Foreseeing from small pieces where a 2-RDM bound needs help: 10 electrons in 8 orbitals of propadienone with its C3–O bond stretched to 1.35 Å

Propadienone (C₃H₂O, SMILES C=C=C=O, with its heavy atoms numbered from the left), with its C3–O bond stretched from 1.17 to 1.35 Å. It lies in the xy plane. Bond lengths in Å: C2–C3 1.27. We keep 10 electrons in 8 localized RHF/6-31G* orbitals, and freeze the other 18. Filled in the mean field: 1 = s(O), 2 = σ(C3–O), 3 = π(C2–C3), 4 = p(O), 5 = πz(C3–O). Empty: 6 = πz*(C3–O), 7 = π*(C2–C3), 8 = σ*(C3–O).

H = Σ h_pq E_pq + ½ Σ (pq|rs)(E_pq E_rs − δ_qr E_ps), where E_pq = a_p†a_q + b_p†b_q, and a and b annihilate up and down electrons. Our bounds are for this finite model, defined by these rounded integrals, with h_pq = h_qp, (pq|rs) = (qp|rs) = (rs|pq) and all others zero. Repulsion integrals under 15 were replaced by their mean field. All energies are in millihartree.
h11 = −5764, h22 = −5929, h33 = −3186, h44 = −5353, h55 = −5086, h66 = −4037, h77 = −3268, h88 = −4796, h12 = −424, h13 = −10, h18 = 163, h23 = −3, h24 = −6, h28 = 731, h34 = −204, h37 = 613, h47 = −529, h56 = 695, h78 = −42
(11|11) = 862, (11|22) = 543, (11|33) = 227, (11|44) = 700, (11|55) = 621, (11|66) = 414, (11|77) = 301, (11|88) = 575, (22|22) = 819, (22|33) = 350, (22|44) = 614, (22|55) = 596, (22|66) = 527, (22|77) = 432, (22|88) = 737, (33|33) = 488, (33|44) = 264, (33|55) = 281, (33|66) = 401, (33|77) = 474, (33|88) = 354, (44|44) = 717, (44|55) = 591, (44|66) = 425, (44|77) = 340, (44|88) = 603, (55|55) = 600, (55|66) = 458, (55|77) = 344, (55|88) = 580, (66|66) = 531, (66|77) = 444, (66|88) = 529, (77|77) = 499, (77|88) = 434, (88|88) = 717
(12|12) = 22, (14|14) = 114, (15|15) = 89, (16|16) = 39, (17|17) = 16, (18|18) = 53, (24|24) = 56, (25|25) = 62, (26|26) = 28, (27|27) = 23, (28|28) = 187, (37|37) = 132, (45|45) = 29, (47|47) = 52, (48|48) = 32, (56|56) = 123, (58|58) = 32, (67|67) = 17, (68|68) = 43, (78|78) = 31
(11|18) = 65, (11|28) = −169, (11|37) = −57, (11|47) = 137, (11|56) = −193, (22|12) = 38, (22|18) = −78, (22|28) = −62, (22|34) = 39, (22|37) = −118, (22|47) = 45, (22|56) = −47, (33|18) = −36, (33|28) = 69, (33|47) = −52, (33|56) = 68, (44|12) = 40, (44|18) = −15, (44|28) = −153, (44|34) = 18, (44|37) = −67, (44|47) = 120, (44|56) = −143, (55|12) = 33, (55|18) = −24, (55|28) = −107, (55|34) = 20, (55|37) = −72, (55|47) = 78, (55|56) = −121, (66|18) = −43, (66|28) = 38, (66|34) = 21, (66|37) = −83, (66|56) = 30, (77|18) = −41, (77|28) = 63, (77|37) = −18, (77|47) = −38, (77|56) = 52, (88|12) = 25, (88|18) = −56, (88|28) = −67, (88|34) = 32, (88|37) = −114, (88|47) = 52, (88|56) = −54
(12|18) = −24, (12|28) = −35, (12|56) = −19, (14|17) = 40, (14|24) = 46, (14|48) = −24, (15|16) = −57, (15|25) = 39, (15|58) = −19, (15|68) = 15, (16|25) = −29, (16|68) = −17, (17|24) = 17, (18|37) = 15, (18|56) = −20, (23|24) = 15, (23|27) = −15, (23|78) = −18, (24|48) = −27, (24|78) = −28, (25|68) = 43, (26|58) = 25, (26|68) = 20, (27|38) = −15, (27|78) = 21, (28|37) = −31, (28|47) = −73, (28|56) = 118, (34|37) = −32, (38|78) = −18, (47|56) = −64

We want to raise a lower bound on the energy E of the lowest singlet. In a large molecule, trying every condition would be too slow. Can small pieces of it, as in the method of increments, tell us which to add? The variational 2-RDM (two-electron reduced density matrix) lower bound, or bootstrap, is a semidefinite program. Its unknowns are the one- and two-body moments (expectation values), and it minimizes ⟨H⟩ under conditions that the true state meets. The moments that it finds, the minimizer, need not be those of any state. They can be taken real, and averaged over spin rotations and the changes of orbitals' signs that leave H unchanged. We start with the sum rules ⟨N⟩ = 10, ⟨E_pq N⟩ = 10⟨E_pq⟩ and ⟨S²⟩ = 0, and with ⟨O†O⟩ ≥ 0 for every O that removes two electrons (the P condition), adds two (Q) or moves one (G). At each step we try several further conditions, and keep the cheapest that gains at least three quarters as much as the best.

For orbital 1, say, α1 = a1†a1, β1 = b1†b1, α1′ = 1 − α1, n1 = E11, m1 = 2 − n1, S1 is its spin, and z1, s1 and d1 project on zero, single and double occupation. A configuration lists the number of electrons in each orbital. The upper bound comes from a truncated configuration-interaction (CI) trial state, here multireference CISD (up to two electrons moved from 22222000, 22022020 or 22220200), at −28847.483. Its main configurations, with their weights rounded down, are 22222000 91.9%, 22022020 2.1%, 22220200 1.3%, 21221101 1.1%, 22211110 0.70%, 22221100 0.66%. We build several such states with the help of full CI, which is affordable here, and pick one with a small error. Full CI also guides the search, by showing how much is left to gain. Numbers are computed in floating point unless they are called proved. Proved bounds are rounded outwards. Unproved energies and gains can be off by 1 in their last digit, as we round them so that they add up. Working uses the printed numbers, an expectation value given without working uses the unrounded moments, and a 0 may be a small number rounded.

We group each empty orbital with the filled one with which it has the largest exchange integral (pq|pq), which gives {1}, {2,8}, {3,7}, {4} and {5,6}. A piece is a few of these groups, with the other orbitals frozen at their mean-field occupations. P, Q and G are exact for two electrons or two holes, so the error starts with pairs of groups. We compare them with the lowest singlet of each such piece that has two to four empty orbitals.
piece | filled orbitals | largest integral that excites both | gap
{2,3,7,8} | σ(C3–O) and π(C2–C3) | (28|37) = −31 | 2.117
{2,5,6,8} | σ(C3–O) and πz(C3–O) | (28|56) = 118 | 1.402
{3,5,6,7} | π(C2–C3) and πz(C3–O) | none | 2.124
If these errors simply added, the whole bound's would be 5.643.

Step 1. P, Q and G give −28861.722, which leaves a gap of 14.239. We show a few of the moments, rounded, in units of 10⁻⁴. We mostly pick ones that differ a lot from the trial state's, or that a test below depends on.
moment | meaning | trial state | minimizer
d7 | π*(C2–C3) doubly occupied | 244 | 291
m3n6 | holes in π(C2–C3) times electrons in πz*(C3–O) | 33 | 667
n6n7 | electrons in πz*(C3–O) times electrons in π*(C2–C3) | 113 | 636
S4·S7 | spin correlation of p(O) and π*(C2–C3) | −98 | −100
S6·S7 | spin correlation of πz*(C3–O) and π*(C2–C3) | 2 | 65
E82² | a pair from σ(C3–O) to σ*(C3–O) | −1392 | −1651
E64E75 | electrons from p(O) to πz*(C3–O) and from πz(C3–O) to π*(C2–C3) | −839 | −1366
Against the trial state, the minimizer changes the terms of H that move no electrons by +21.87. Among the others, it saves most on moving two electrons from p(O) and πz(C3–O) to πz*(C3–O) and π*(C2–C3) (−6.17), then a pair from σ(C3–O) to σ*(C3–O) (−4.85), then two electrons from σ(C3–O) and πz(C3–O) to πz*(C3–O) and σ*(C3–O) (−4.49).
With K = n6 + n7 + n8 electrons excited, ⟨K(K − 1)⟩/⟨K⟩ would be 1 for double excitations alone. It is 1.03 in the trial state and 1.95 in the minimizer, whose excitations come in larger bunches.

To find the numbered tests, we scan thousands of simple inequalities at the minimizer, and pick a few that it breaks, favouring short ones with a large estimated gain.

(1) The spin of p(O) can couple to π*(C2–C3) only while that holds one electron, and S4·S7 is −¾ in a singlet and ¼ in a triplet. So S4·S7 ≥ −¾ s7.
⟨¾ s7 + S4·S7⟩ = ¾(101) + (−100) = −24.25, which is impossible. The trial state gives 13.2.

(2) W = 2 S4·S7 − S6·S7 vanishes unless π*(C2–C3) has an unpaired electron. If only orbital 4 has one too, W ≥ −3/2, and if only 6 has, W ≥ −¼. If both have, W is ¼ in the quartet and −¼ ± ½√7 in the doublets. So, rounding down, W ≥ −(13/8) s7.
⟨(13/8) s7 + 2 S4·S7 − S6·S7⟩ = (13/8)(101) + 2(−100) − 65 ≈ −101, which is impossible. The trial state gives 43.

Erdahl's T1 condition is ⟨O†O + OO†⟩ ≥ 0 for any sum O of products of three annihilators. The three-body terms cancel. T2 is like T1, but for products of a creator followed by two annihilators. Braces limit O to some orbitals. Doublet or quartet limits O to that spin. We can ask that a few orbitals have a positive reduced density matrix, with only the electron numbers and spins that the other orbitals can complete. Its higher moments are new unknowns, shared with any other condition on those orbitals.
A condition's cost is its number of Lagrange multipliers: one for an equation or inequality, and r(r + 1)/2 for each spin block with r rows, which makes 6304 for P, Q and G. Its gain is the rise in the bound when we add it and solve again. Its gain in its piece is defined in the same way, for the piece made of its own orbitals, with the conditions kept so far that lie there.
condition | cost | gain in its piece | gain
T1 on {2,5,6,8} | 220 | 0.851 | 0.252
quartet T2 on {2,3,7,8} | 300 | 2.092 | 0.515
quartet T2 on {2,5,6,8} | 300 | 0.851 | 0.680
quartet T2 on {3,5,6,7} | 300 | 1.167 | 0.280
density matrix of {2,3,7,8} | 902 | 2.117 | 1.820
density matrix of {3,5,6,7} | 902 | 2.124 | 1.965
We keep the density matrix of {3,5,6,7}, and the gap falls to 12.274.

Step 2.
moment | meaning | trial state | minimizer
n6 | electrons in πz*(C3–O) | 588 | 748
m3n7 | holes in π(C2–C3) times electrons in π*(C2–C3) | 936 | 1088
m4n7 | holes in p(O) times electrons in π*(C2–C3) | 182 | 356
n7n8 | electrons in π*(C2–C3) times electrons in σ*(C3–O) | 66 | 264
E62E85 | electrons from σ(C3–O) to πz*(C3–O) and from πz(C3–O) to σ*(C3–O) | 269 | −10
⟨K(K − 1)⟩/⟨K⟩ is 1.51, against 1.03 in the trial state.

The negative eigenvalues of the whole T1 matrix, over spin orbitals, add up to −1320 in those units, with most weight on products of the orbitals 367 (7%), 358 (6%), 347 (6%) and 267 (5%). Those of T2 add up to −8198, led by 7†58 (2%), 2†37 (2%), 7†28 (2%) and 3†47 (2%).

(3) X = α3′ + α4′ − α7 takes integer values, so X(X − 1) ≥ 0.
⟨½X(X − 1)⟩ = ⟨α7 + α3′α4′ − α3′α7 − α4′α7⟩ = 370 + 26 − 275 − 130 = −9, which is impossible. The trial state gives 3.8.

(4) This tests the amplitude for moving two electrons from σ(C3–O) and π*(C2–C3) to π(C2–C3) and σ*(C3–O) with the T2 operators u = a7†a2a8, v = b3†a2b2 and w = a7†a1a8, writing (u,v) for ⟨u†v + vu†⟩.
(u,u) = ⟨α2α7′α8 + α2′α7α8′⟩ = ⟨α8 + α2′α7 − α2′α8 − α7α8⟩ = 212 + 36 − 172 − 63 = 13
(v,v) = ⟨α2β2β3′ + α2′β2′β3⟩ = ⟨β3′ + α2′β2′ − α2′β3′ − β2′β3′⟩ = 279 + 78 − 39 − 29 = 289
(w,w) = ⟨α1α7′α8 + α1′α7α8′⟩ = ⟨α8 + α1′α7 − α1′α8 − α7α8⟩ = 212 + 6 − 29 − 63 = 126
(u,v) = ⟨a8†b3†b2a7⟩ = 72
(u,w) = ⟨−a2†a1α7 + a2†a1α8⟩ = −3 + 48 = 45
(v,w) = 0
For O = 4u − v − w, (O,O) = 16(13) + 289 + 126 − 8(72) − 8(45) + 2(0) = −313, which is impossible. The trial state gives 452.

T2′ extends T2 by letting each of its two squares add its own single annihilators, on any of the same orbitals, to O.
condition | cost | gain in its piece | gain
quartet T2 on {2,3,7,8} | 300 | 2.092 | 0.173
quartet T2 on {3,5,6,7} | 300 | 0.000 | 0.000
density matrix of {2,3,7,8} | 902 | 2.117 | 1.344
density matrix of {2,5,6,8} | 902 | 1.402 | 1.747
T1 on {2,3,5,6,7,8} | 2695 | 3.586 | 0.525
T2′ on {2,3,7,8} | 2928 | 2.117 | 0.818
T2′ on {2,5,6,8} | 2928 | 1.350 | 0.792
T2′ on {3,5,6,7} | 2928 | 0.000 | 0.000
We keep the density matrix of {2,5,6,8}, and the gap falls to 10.527.

Step 3.
moment | meaning | trial state | minimizer
n6 | electrons in πz*(C3–O) | 588 | 735
z1 | s(O) empty | 7 | 17
n7n8 | electrons in π*(C2–C3) times electrons in σ*(C3–O) | 66 | 229
S1·S8 | spin correlation of s(O) and σ*(C3–O) | −14 | −22
E64E75 | electrons from p(O) to πz*(C3–O) and from πz(C3–O) to π*(C2–C3) | −839 | −1217
⟨K(K − 1)⟩/⟨K⟩ is 1.37, against 1.03 in the trial state.

(5) This tests the amplitude for moving two electrons from πz(C3–O) and πz*(C3–O) to s(O) and σ*(C3–O) with the T2 operators u = b1†a1a8, v = b1†a5a6 and w = b2†a1a8.
(u,u) = ⟨α1β1′α8 + α1′β1α8′⟩ = ⟨α1′ − α1′β1′ − α1′α8 + β1′α8⟩ = 31 − 17 − 27 + 12 = −1, which is already impossible
(v,v) = ⟨β1′α5α6 + β1α5′α6′⟩ = ⟨α5′ − β1′α5′ + β1′α6 − α5′α6⟩ = 331 − 9 + 22 − 315 = 29
(w,w) = ⟨α1β2′α8 + α1′β2α8′⟩ = ⟨α1′ − α1′β2′ − α1′α8 + β2′α8⟩ = 31 − 6 − 27 + 86 = 84
(u,v) = ⟨a1†a8†a6a5⟩ = 7
(u,w) = ⟨b2†b1α1′ − b2†b1α8⟩ = 6 − 16 = −10
(v,w) = 0
For O = 8u − 2v + w, (O,O) = 64(−1) + 4(29) + 84 − 32(7) + 16(−10) − 4(0) = −248, which is impossible. The trial state gives 35.

From here on, if no candidate gains much, we also try T2′ on one or two pieces of three groups, which we pick by an estimate on the whole molecule.
condition | cost | gain in its piece | gain
T1 on {3,5,6,7} | 220 | 0.000 | 0.000
T1 on {2,3,4,7,8} | 875 | 1.653 | 0.997
density matrix of {2,3,7,8} | 902 | 2.117 | 1.130
quartet T2 on {1,2,5,6,8} | 1275 | 0.295 | 0.463
T2′ on {2,3,7,8} | 2928 | 2.117 | 0.581
T2′ on {2,5,6,8} | 2928 | 0.000 | 0.000
T2′ on {1,2,3,7,8} | 10455 | 2.182 | 1.307
T2′ on {2,3,4,7,8} | 10455 | 2.080 | 2.316
The last addition has cut the gain of T2′ on {2,5,6,8} from 0.792 to 0.000. We keep T2′ on {2,3,4,7,8}, and the gap falls to 8.211.

Step 4. The unit is now 10⁻⁵.
moment | meaning | trial state | minimizer
m4 | holes in p(O) | 1654 | 2520
n6 | electrons in πz*(C3–O) | 5879 | 7081
z1 | s(O) empty | 66 | 180
S1·S8 | spin correlation of s(O) and σ*(C3–O) | −141 | −222
E64E75 | electrons from p(O) to πz*(C3–O) and from πz(C3–O) to π*(C2–C3) | −8387 | −12069
Against the trial state, the minimizer changes the terms of H that move no electrons by +18.40. Among the others, it saves most on moving two electrons from p(O) and πz(C3–O) to πz*(C3–O) and π*(C2–C3) (−4.70), then two electrons from σ(C3–O) and πz(C3–O) to πz*(C3–O) and σ*(C3–O) (−2.83), then an electron from πz(C3–O) to πz*(C3–O) (−2.77).
⟨K(K − 1)⟩/⟨K⟩ is 1.24, against 1.03 in the trial state.

The negative eigenvalues of T1 add up to −2863, led by 367 (15%), 377 (8%), 566 (7%) and 288 (5%). Those of T2 add up to −24037, led by 2†18 (2%), 5†37 (2%), 1†18 (2%) and 8†28 (2%).

(6) X = β1′ + α8 − α1′ takes integer values, so X(X − 1) ≥ 0.
⟨½X(X − 1)⟩ = ⟨α1′ − α1′β1′ − α1′α8 + β1′α8⟩ = 309 − 180 − 275 + 128 = −18, which is impossible. The trial state gives 23.4.

condition | cost | gain in its piece | gain
T1 on {3,5,6,7} | 220 | 0.000 | 0.000
T1 on {3,4,5,6,7} | 875 | 0.053 | 0.158
density matrix of {2,3,7,8} | 902 | 2.117 | 0.023
quartet T2 on {2,3,4,7,8} | 1275 | 0.000 | 0.000
T2′ on {2,5,6,8} | 2928 | 0.000 | 0.000
T2′ on {1,2,3,7,8} | 10455 | 2.182 | 0.404
T2′ on {1,2,5,6,8} | 10455 | 0.787 | 0.743
T2′ on {2,3,5,6,7,8} | 30201 | 3.106 | 0.449
We keep T2′ on {1,2,5,6,8}, and the gap falls to 7.468.

In one more step we solve with 9 conditions, but the one that we would keep narrows the gap by only 3%. We stop without it.

At one of the four steps, a condition with the largest gain in its piece also gained most in the whole. These four additions cost 22714. Leaving out each addition in turn would lose 0.433, 0.352, 2.367 and 0.743. For comparison, P, Q and G would leave 8.337 with all of T1 at a cost of 15792, or 3.161 with all of T2′ at a cost of 164856.

For the conditions that we kept, the Lagrange multipliers write H as a constant plus terms with nonnegative expectation values (a sum-of-squares certificate, too long to print). Rounding them and the trial state, checking in exact arithmetic and rounding the result outwards proves −28854.951 ≤ E ≤ −28847.482.
Evaluating the certificate in the trial state shows where the remaining gap is, rounded so as to add up: 0.113 in P, 1.112 in Q, 4.336 in G, 0.137 in the density matrix of {3,5,6,7}, 0.236 in the density matrix of {2,5,6,8}, 0.939 in T2′ on {2,3,4,7,8} and 0.595 in T2′ on {1,2,5,6,8}. Full CI gives −28850.087, so 2.604 of the gap is the trial state's own error.